Exactly solvable pieces for the spin-1/2 Heisenberg model on the Kekulé honeycomb lattice, J = (1, 2/3)

Spins 1/2 sit on the infinite Kekulé honeycomb lattice. Its 2D cell has six sites (A1 to A6), and A6(0,−1) is A6 shifted by (0,−1) cells. Each cell's nine bonds form two symmetry classes:
class 1, J₁ = 1: A1–A2, A1–A4, A2–A3, A3–A6, A4–A5, A5–A6 (making hexagons)
class 2, J₂ = 2/3: A1–A6(0,−1), A2–A5(1,−1), A3–A4(1,0) (making dimers)
H = Σ J Sᵢ·Sⱼ counts each bond once, with ħ = 1. Bound the ground-state energy per site, e.

Decimal bounds are rounded outwards (lower ones down, upper ones up). Gaps and percentages come from the printed numbers.

Let cₖ be the mean of ⟨S·S⟩ over class k. The classes have 1 and 1/2 bonds per site, so e = c₁ + (1/3)c₂. An operator inequality on a small piece, averaged over its symmetry copies, constrains c₁ and c₂ in any state. Minimizing e under such constraints gives a lower bound. A piece's sites are numbered as listed, and a sum of spins shares its letter with its quantum number.

Single bonds allow −3/4 ≤ c₁, c₂ ≤ 1/4, so e ≥ −1, with the optimum c = (−3/4, −3/4).

Stars.
(a) On the two-arm star {A1, A2, A4}, K = S₂+S₃ and T = S₁+K give S₁·K = (1/2)T(T+1) − (1/2)K(K+1) − 3/8, with minimum −1 at (K, T) = (1, 1/2) (next 0 at (0, 1/2), then 1/2 at (1, 3/2)). Its two bonds of class 1 give 2c₁ ≥ −1, which the last optimum's −3/2 violates.
(b) On the three-arm star {A1, A2, A4, A6(0,−1)}, K = S₂+S₃+S₄ and T = S₁+K give S₁·K = (1/2)T(T+1) − (1/2)K(K+1) − 3/8, with minimum −5/4 at (K, T) = (3/2, 1) (next −3/4 at (1/2, 0), then 1/4 at (1/2, 1)). Its bonds 1–2, 1–3 (class 1) and 1–4 (class 2) give 2c₁ + c₂ ≥ −5/4, which the last optimum's −9/4 violates.
By (a) and (b), e = (1/6)(2c₁) + (1/3)(2c₁ + c₂) ≥ −1/6 − 5/12 = −7/12, now at c = (−1/2, −1/4).

Trial states give upper bounds.
Put A2, A4 and A6 down and A1, A3 and A5 up in every cell. Then 6 of 6 and 3 of 3 bonds are antiparallel, so c = (−1/4, −1/4) and e ≤ −1/3 < −0.3333.
On each antiparallel bond, with i up and j down, now apply exp(−2iθ SˣᵢSʸⱼ), and write s = sin θ, u = cos θ. These gates commute, and a partner of spin S shortens a site's mean spin by u^(2S). Summing 2S over a site's partners gives m = 3. With g = uᵐ⁻¹, a gated bond's ⟨S·S⟩ is multiplied by gᵢgⱼ + s(gᵢ + gⱼ):
  c₁ = −(1/4)u⁴ − (1/2)su²
  c₂ = −(1/4)u⁴ − (1/2)su²
At s = 0.36, c ≈ (−0.3461, −0.3461) and e ≤ −0.4614.
Or isolate the bonds {A1, A2}, {A3, A6} and {A4, A5}, repeated in every cell. Rotation-averaged ground states make all other bonds vanish. So e ≤ (−3 × 3/4)/6 = −3/8 = −0.375.

Each row keeps the pieces above it, except in the last column. Gaps run from the exact fractions above to the −0.4614 of the gated state, relative to its magnitude.
pieces added | inequalities kept for these pieces (the strongest for each left side) | e ≥ | gap | e ≥ from these and single bonds
single bonds | 4 | −1.0000 | 117% | −1.0000
stars | 3 | −0.5834 | 26% | −0.5834
Of the inequalities kept in all rows together, one isn't printed above, as no bound in the table needs it.

So −0.5834 ≤ e ≤ −0.4614. The gated state leaves slack 0.3078 in (a) and 0.2117 in (b). Multiplied by 1/6 and 1/3, that is 42% and 58% of the gap of 0.1220. With e ≤ −0.4614, the inequalities above force −0.500 ≤ c₁ ≤ −0.211; c₂ ≤ 0.116.

Varying J₂ alone needs no new inequality. The bound is then a broken line:
J₂ | optimal c | e ≥
0 to 1 | (−1/2, −1/4) | −1/2 − (1/8)J₂
1 to 2 | (−1/4, −3/4) | −1/4 − (3/8)J₂